From DQ towards DQG, one inequality at a time: the cyanogen radical cation (NCCN⁺), (7e, 8o)

The model geometry is linear, with these bond lengths in Å: C1–N1, C2–N2 1.19; C1–C2 1.35. H is the Coulomb Hamiltonian of 7 electrons in the 8 natural orbitals of a ²B₂g CASSCF/cc-pVDZ solution, with 9 inner orbitals (5 ag, 4 b₁u) kept full. This finite model is defined by its integrals in double precision, and its lower bounds say nothing about the continuum.

Orbitals (D2h labels; main atomic weights):
1 (b₂u): π(C–N, C–C); C 2p 63%, N 2p 36%
2 (b₃u): π(C–N, C–C); C 2p 66%, N 2p 33%
3 (b₃g): π(C–N); N 2p 66%, C 2p 33%
4 (b₂g): π(C–N); N 2p 71%, C 2p 28%
5 (b₂u): π*(C–N); N 2p 62%, C 2p 37%
6 (b₃u): π*(C–N); N 2p 65%, C 2p 33%
7 (b₃g): π*(C–N, C–C); C 2p 66%, N 2p 33%
8 (b₂g): π*(C–N, C–C); C 2p 71%, N 2p 28%

The determinant Φ with occupations |22210000⟩ and unpaired spins up lies at −184.1295 hartree. E is H's lowest doublet eigenvalue, in millihartree (mEh) from there, and −E will be called the correlation energy. Starting from the DQ lower bound, how much does each short violated inequality of type G buy?

Energy bounds are rounded outwards (lower ones down, upper ones up). The gaps and percentages that follow come from the printed numbers.

⟨H⟩ is linear in the one- and two-electron density matrices (the moments), so its minimum under conditions that every state obeys is a lower bound, here certified in interval arithmetic. The minimizing moments are called the optimum. With annihilators a, occupations n = a†a and their total N, ⟨B†B⟩ ≥ 0 for any linear combination B of monomials aa (D), a†a† (Q) or a†a (G). With S_z = S = 1/2, the sum rules are ⟨X(N↑ − 4)⟩ = ⟨X(N↓ − 3)⟩ = ⟨XS₊⟩ = 0 for X = 1 or a†a.

Full CI (588 ²B₂g functions) gives a state Ψ with the leading weights |22210000⟩ 0.846, |21210100⟩ 0.024, |12111010⟩ 0.018, |22012000⟩ 0.017, |21121000⟩ 0.012, |22101100⟩ 0.012 and occupations 1.936, 1.900, 1.892, 0.988, 0.120, 0.090, 0.051, 0.024. Another doublet lies only about 3.1 mEh higher, so an optimum may resemble a mixture of states more than Ψ. Ψ proves E ≤ −174.4 and is numerically exact, so a lower bound's gap to that is its own slack. DQ gives E ≥ −1782.1, a gap of 922% of the correlation energy, and DQG gives E ≥ −218.0 (25%, in 0.9 s). Each step below finds a few monomials that expose a violation in the last optimum, imposes the condition on all their combinations (a small block of its matrix), and minimizes again. Progress is given as a share of the way from DQ to DQG. Moments are uncertified, and those of the DQ optimum include the occupations 1.028, 1.022, 0.963, 0.981, 0.909, 0.880, 0.632, 0.586.

Step 1. The optimum violates G on orbitals 1, 2 [π(C–N, C–C)] and 3, 4 [π(C–N)]. Take B₁ = a†₃↑a₄↑ and B₂ = a†₁↓a₂↓.
rounded mean of | Ψ | DQ
B₁†B₁ = (1−n₃↑)n₄↑ = n₄↑ − n₃↑n₄↑ | 0.043 | 0.400
B₂†B₂ = (1−n₁↓)n₂↓ = n₂↓ − n₁↓n₂↓ | 0.028 | −0.095
B₁†B₂ = a†₄↑a₃↑a†₁↓a₂↓ = a†₁↓a†₄↑a₃↑a₂↓ | 0.004 | −0.412
The last column's −0.095 for B₂ is already impossible, and the cross term makes it worse. For B = B₁ + B₂, ⟨B†B⟩ = 0.400 − 0.095 − 2×0.412 = −0.519, against 0.079 in Ψ. Then E ≥ −1782.0, up by 0.1, and 0.006% of the way.

Step 2. The optimum violates G on orbitals 1 [π(C–N, C–C)], 3 [π(C–N)], 5 [π*(C–N)] and 7 [π*(C–N, C–C)]. Take B₁ = a†₃↑a₁↑ and B₂ = a†₅↑a₇↑.
rounded mean of | Ψ | after step 1
B₁†B₁ = n₁↑(1−n₃↑) = n₁↑ − n₁↑n₃↑ | 0.050 | 0.195
B₂†B₂ = (1−n₅↑)n₇↑ = n₇↑ − n₅↑n₇↑ | 0.023 | 0.093
B₁†B₂ = a†₁↑a₃↑a†₅↑a₇↑ = a†₁↑a†₅↑a₇↑a₃↑ | −0.013 | −0.393
In the last column the cross term's size exceeds the Cauchy–Schwarz limit √(0.195×0.093) = 0.135. For B = B₁ + B₂, ⟨B†B⟩ = 0.195 + 0.093 − 2×0.393 = −0.498, against 0.047 in Ψ. Then E ≥ −1781.4, up by 0.6, and 0.04% of the way.

Step 3. The optimum violates G on orbitals 1 [π(C–N, C–C)], 3 [π(C–N)], 6 [π*(C–N)] and 8 [π*(C–N, C–C)]. Take B₁ = a†₈↑a₃↓ and B₂ = a†₆↑a₁↓.
rounded mean of | Ψ | after step 2
B₁†B₁ = n₃↓(1−n₈↑) = n₃↓ − n₃↓n₈↑ | 0.930 | 0.198
B₂†B₂ = n₁↓(1−n₆↑) = n₁↓ − n₁↓n₆↑ | 0.912 | 0.047
B₁†B₂ = a†₃↓a₈↑a†₆↑a₁↓ = −a†₃↓a†₆↑a₈↑a₁↓ | 0.004 | 0.328
In the last column the cross term's size exceeds the Cauchy–Schwarz limit √(0.198×0.047) = 0.096. For B = B₁ − B₂, ⟨B†B⟩ = 0.198 + 0.047 − 2×0.328 = −0.411, against 1.834 in Ψ. Then E ≥ −1781.3, up by 0.1, and 0.1% of the way.

Step 4. The optimum violates G on orbitals 1, 2 [π(C–N, C–C)] and 3, 4 [π(C–N)]. Take B₁ = a†₂↑a₄↑ and B₂ = a†₁↓a₃↓.
rounded mean of | Ψ | after step 3
B₁†B₁ = (1−n₂↑)n₄↑ = n₄↑ − n₂↑n₄↑ | 0.033 | 0.227
B₂†B₂ = (1−n₁↓)n₃↓ = n₃↓ − n₁↓n₃↓ | 0.031 | 0.079
B₁†B₂ = a†₄↑a₂↑a†₁↓a₃↓ = −a†₁↓a†₄↑a₃↓a₂↑ | 0.005 | −0.365
In the last column the cross term's size exceeds the Cauchy–Schwarz limit √(0.227×0.079) = 0.134. For B = B₁ + B₂, ⟨B†B⟩ = 0.227 + 0.079 − 2×0.365 = −0.424, against 0.074 in Ψ. Then E ≥ −1781.2, up by 0.1, and 0.1% of the way.

Step 5. The optimum violates G on orbitals 2 [π(C–N, C–C)], 3 [π(C–N)], 5 [π*(C–N)] and 8 [π*(C–N, C–C)]. Take B₁ = a†₈↑a₃↓ and B₂ = a†₂↑a₅↓.
rounded mean of | Ψ | after step 4
B₁†B₁ = n₃↓(1−n₈↑) = n₃↓ − n₃↓n₈↑ | 0.930 | 0.270
B₂†B₂ = (1−n₂↑)n₅↓ = n₅↓ − n₂↑n₅↓ | 0.007 | 0.063
B₁†B₂ = a†₃↓a₈↑a†₂↑a₅↓ = a†₂↑a†₃↓a₈↑a₅↓ | 0.036 | −0.349
In the last column the cross term's size exceeds the Cauchy–Schwarz limit √(0.270×0.063) = 0.130. For B = B₁ + B₂, ⟨B†B⟩ = 0.270 + 0.063 − 2×0.349 = −0.365, against 1.009 in Ψ. Then E ≥ −1781.0, up by 0.2, and 0.1% of the way.

Step 6. The optimum violates G on orbitals 2 [π(C–N, C–C)], 3 [π(C–N)], 5 [π*(C–N)] and 8 [π*(C–N, C–C)]. Take B₁ = a†₅↑a₂↓ and B₂ = a†₃↑a₈↓.
rounded mean of | Ψ | after step 5
B₁†B₁ = n₂↓(1−n₅↑) = n₂↓ − n₂↓n₅↑ | 0.891 | 0.074
B₂†B₂ = (1−n₃↑)n₈↓ = n₈↓ − n₃↑n₈↓ | 0.001 | −0.042
B₁†B₂ = a†₂↓a₅↑a†₃↑a₈↓ = a†₂↓a†₃↑a₈↓a₅↑ | 0.019 | −0.199
The last column's −0.042 for B₂ is already impossible, and the cross term makes it worse. For B = B₁ + B₂, ⟨B†B⟩ = 0.074 − 0.042 − 2×0.199 = −0.366, against 0.930 in Ψ. Then E ≥ −1780.5, up by 0.5, and 0.1% of the way.

Step 7. The optimum violates G on orbitals 2 [π(C–N, C–C)], 4 [π(C–N)], 5 [π*(C–N)] and 7 [π*(C–N, C–C)]. Take B₁ = a†₂↓a₄↓, B₂ = a†₄↑a₂↑ and B₃ = a†₅↑a₇↑.
rounded mean of | Ψ | after step 6
B₁†B₁ = (1−n₂↓)n₄↓ = n₄↓ − n₂↓n₄↓ | 0.033 | 0.320
B₂†B₂ = n₂↑(1−n₄↑) = n₂↑ − n₂↑n₄↑ | 0.046 | 0.313
B₃†B₃ = (1−n₅↑)n₇↑ = n₇↑ − n₅↑n₇↑ | 0.023 | 0.206
B₁†B₂ = a†₄↓a₂↓a†₄↑a₂↑ = a†₄↑a†₄↓a₂↓a₂↑ | −0.001 | −0.373
B₁†B₃ = a†₄↓a₂↓a†₅↑a₇↑ = a†₄↓a†₅↑a₇↑a₂↓ | −0.001 | −0.296
B₂†B₃ = a†₂↑a₄↑a†₅↑a₇↑ = a†₂↑a†₅↑a₇↑a₄↑ | −0.004 | −0.311
For B = B₁ + B₂ + B₃, the last column gives ⟨B†B⟩ = 0.320 + 0.313 + 0.206 − 2×0.373 − 2×0.296 − 2×0.311 = −1.121, against 0.090 in Ψ. Then E ≥ −1780.0, up by 0.5, and 0.1% of the way.

Step 8. The optimum violates G on orbitals 3, 4 [π(C–N)] and 5, 6 [π*(C–N)]. Take B₁ = a†₅↓a₄↓ and B₂ = a†₃↓a₆↓.
rounded mean of | Ψ | after step 7
B₁†B₁ = n₄↓(1−n₅↓) = n₄↓ − n₄↓n₅↓ | 0.027 | 0.094
B₂†B₂ = (1−n₃↓)n₆↓ = n₆↓ − n₃↓n₆↓ | 0.004 | −0.013
B₁†B₂ = a†₄↓a₅↓a†₃↓a₆↓ = −a†₃↓a†₄↓a₆↓a₅↓ | 0.003 | −0.249
The last column's −0.013 for B₂ is already impossible, and the cross term makes it worse. For B = B₁ + B₂, ⟨B†B⟩ = 0.094 − 0.013 − 2×0.249 = −0.417, against 0.037 in Ψ. Then E ≥ −1779.9, up by 0.1, and 0.1% of the way.

Step 9. The optimum violates G on orbitals 1, 2 [π(C–N, C–C)], 3, 4 [π(C–N)], 5 [π*(C–N)] and 7 [π*(C–N, C–C)]. Take B₁ = a†₁↓a₃↓, B₂ = a†₄↓a₂↓ and B₃ = a†₅↑a₇↑.
rounded mean of | Ψ | after step 8
B₁†B₁ = (1−n₁↓)n₃↓ = n₃↓ − n₁↓n₃↓ | 0.031 | 0.462
B₂†B₂ = n₂↓(1−n₄↓) = n₂↓ − n₂↓n₄↓ | 0.932 | 0.452
B₃†B₃ = (1−n₅↑)n₇↑ = n₇↑ − n₅↑n₇↑ | 0.023 | 0.231
B₁†B₂ = a†₃↓a₁↓a†₄↓a₂↓ = a†₃↓a†₄↓a₂↓a₁↓ | 0.000 | −0.347
B₁†B₃ = a†₃↓a₁↓a†₅↑a₇↑ = a†₃↓a†₅↑a₇↑a₁↓ | −0.009 | −0.327
B₂†B₃ = a†₂↓a₄↓a†₅↑a₇↑ = a†₂↓a†₅↑a₇↑a₄↓ | −0.004 | −0.301
For B = B₁ + B₂ + B₃, the last column gives ⟨B†B⟩ = 0.462 + 0.452 + 0.231 − 2×0.347 − 2×0.327 − 2×0.301 = −0.805, against 0.960 in Ψ. Then E ≥ −1779.6, up by 0.3, and 0.2% of the way.

Step 10. The optimum violates G on orbitals 2 [π(C–N, C–C)] and 3 [π(C–N)]. Take B₁ = a†₂↑a₃↑ and B₂ = a†₂↓a₃↓.
rounded mean of | Ψ | after step 9
B₁†B₁ = (1−n₂↑)n₃↑ = n₃↑ − n₂↑n₃↑ | 0.030 | 0.118
B₂†B₂ = (1−n₂↓)n₃↓ = n₃↓ − n₂↓n₃↓ | 0.055 | −0.027
B₁†B₂ = a†₃↑a₂↑a†₂↓a₃↓ = −a†₂↓a†₃↑a₃↓a₂↑ | 0.003 | 0.266
The last column's −0.027 for B₂ is already impossible, and the cross term makes it worse. For B = B₁ − B₂, ⟨B†B⟩ = 0.118 − 0.027 − 2×0.266 = −0.441, against 0.079 in Ψ. Then E ≥ −1779.5, up by 0.1, and 0.2% of the way.

Some later steps, taken in the same way:
step | type | the block's lowest eigenvalue | E ≥ | of the way | gap over −E
15 | G | −0.26 | −1777.9 | 0.3% | 919%
20 | G | −0.15 | −1775.2 | 0.4% | 918%
30 | G | −0.26 | −1747.5 | 2.2% | 902%
40 | G | −0.26 | −1716.7 | 4.2% | 884%

At step 10, withdrawing the block of step 1, 2, 3, 4, 5, 6, 7, 8, 9 or 10 would cost under 0.1, 0.4, 0.1, under 0.1, 0.1, 0.6, 0.8, 0.1, 0.4 or 0.1 mEh. After step 40, the whole matrix still has an eigenvalue of −2.2 in G.